53 particles with the inverse-cube repulsion 1/r³ in a periodic 2D cell

53 identical classical particles lie in a periodic cell of area 53, which is a square. They and their images interact by v(r) = 1/r³. Enclose e₀, the least value of the energy per particle e.

Bounds, including those on the frustration, are rounded outwards (lower ones down, upper ones up). Gaps come from the printed bounds.

The edges are 7.28, 7.28, and the wave exp(2πik·x) with indices (n₁ n₂) has k² = q/53, where q = n₁² + n₂². Take Ewald's split v = s + w with s = ∫ exp(−τr²) τ^(1/2) dτ/Γ(3/2) over τ > π, and let a hat denote the Fourier transform. Then e = b + ½ Σ s(r) + ½ Σ m ŵ(k). The first sum is over a particle's partners and images, averaged over particles, and the second over k ≠ 0, with m = |Σ exp(2πik·x)|²/2809. The constant is b = [ŵ(0) − w(0)]/2 = 4.18879. Both sums are nonnegative, so e₀ ≥ 4.188.

A Bravais lattice fits if its reciprocal basis has integer indices with determinant ±53. The best found are:
basis | q | first three r (partners) | ½ Σ s | ½ Σ m ŵ | e, at most
(7 3) (6 −5) | 58, 61 | 1.046 (2), 1.073 (2), 1.107 (2) | 0.1576 | 0.1036 | 4.4500
(1 7) (7 −4) | 50, 65 | 0.971 (2), 1.107 (2), 1.174 (2) | 0.185642 | 0.117972 | 4.4925
(2 −7) (7 2) | 53, 53 | 1 (4), 1.414 (4), 2 (4) | 0.20125 | 0.12677 | 4.5169
(4 −5) (5 7) | 41, 74 | 0.88 (2), 1.182 (2), 1.266 (2) | 0.297 | 0.172 | 4.658
None of 304 numerical descents beats the first.

Following Delsarte and Yudin, move a function g(x) = Σ g_k cos(2πk·x)/53 from the first sum to the second. Both stay nonnegative if g lies below s summed over images and g_k ≥ −ŵ(k), and the bound rises by [g₀ − g(0)]/2. Linear programs find g, and Taylor bounds on boxes prove the inequality. Gaps are relative to the 0.261 between b and the upper bound. Unused waves have g_k = 0, so their ½ Σ m ŵ is dropped, which is listed for the best trial on the same scale. The relaxed (dual) optimum can give an unused wave an impossible m ≤ −0.002, and the first with k² < 5.5 is named.
q up to | waves | lower bound | gap | dropped | violated | seconds
17 | 56 | 4.208 | 93% | 40% | m(3 3) = −0.82 | 0.2
34 | 108 | 4.309 | 54% | 40% | m(6 0) = −0.023 | 0.2
58 | 184 | 4.339 | 43% | 23% | m(8 3) = −0.11 | 0.2
117 | 372 | 4.4450 | 1.9% | under 0.1% | m(11 0) = −0.090 | 0.6 (second of two passes)
178 | 560 | 4.4481 | 0.73% | under 0.1% | m(12 6) = −0.060 | 0.9
265 | 844 | 4.4482 | 0.69% | under 0.1% | m(13 10) = −0.033 | 1.8
So 4.4482 ≤ e₀ ≤ 4.4500.

Some waves of the best certificate, with m averaged over those related by symmetry (uncertified; 0 means zero within the solvers' tolerance):
indices | number | q | k | ŵ | ŵ + g_k | m, relaxed | m, trial
(1 0) | 4 | 1 | 0.137 | 7.88 | 8.61 | 0 | 0
(1 1) | 4 | 2 | 0.194 | 6.36 | 7.02 | 0 | 0
(2 0) | 4 | 4 | 0.275 | 4.59 | 5.14 | 0 | 0
(6 2) | 8 | 40 | 0.869 | 0.164 | 0.0834 | 0 | 0
(5 4) | 8 | 41 | 0.880 | 0.152 | 0.0714 | 0 | 0
(6 3) | 8 | 45 | 0.921 | 0.112 | 0.0372 | 0 | 0
(7 0) | 4 | 49 | 0.962 | 0.0831 | 0.016 | 0 | 0
(5 5) | 4 | 50 | 0.971 | 0.0772 | 0.014 | 0 | 0
(7 1) | 8 | 50 | 0.971 | 0.0772 | 0.013 | 0 | 0
(6 4) | 8 | 52 | 0.991 | 0.0666 | 0.0082 | 0 | 0
(7 2) | 8 | 53 | 1.000 | 0.0618 | 0.0053 | 0 | 0
(7 3) | 8 | 58 | 1.046 | 0.0430 | 0 | 0.26 | 0.25
(6 5) | 8 | 61 | 1.073 | 0.0346 | 0 | 0.20 | 0.25
(8 0) | 4 | 64 | 1.099 | 0.0279 | 0 | 0.16 | 0
(7 4) | 8 | 65 | 1.107 | 0.0260 | 0 | 0.059 | 0
(8 1) | 8 | 65 | 1.107 | 0.0260 | 0 | 0.16 | 0.25
(8 2) | 8 | 68 | 1.133 | 0.0210 | 0.0011 | 0 | 0
(6 6) | 4 | 72 | 1.166 | 0.0158 | 0.0034 | 0 | 0
(8 3) | 8 | 73 | 1.174 | 0.0148 | 0.0040 | 0 | 0
(7 5) | 8 | 74 | 1.182 | 0.0138 | 0.0042 | 0 | 0
Over all waves, and from unrounded values, the trial's ½ Σ (ŵ + g_k) m is under 1% of the gap, and its pairs' s − g is the rest.

The infinite triangular crystal has e = 4.44637. This cell provably frustrates it, by between 0.0018 and 0.0037 per particle.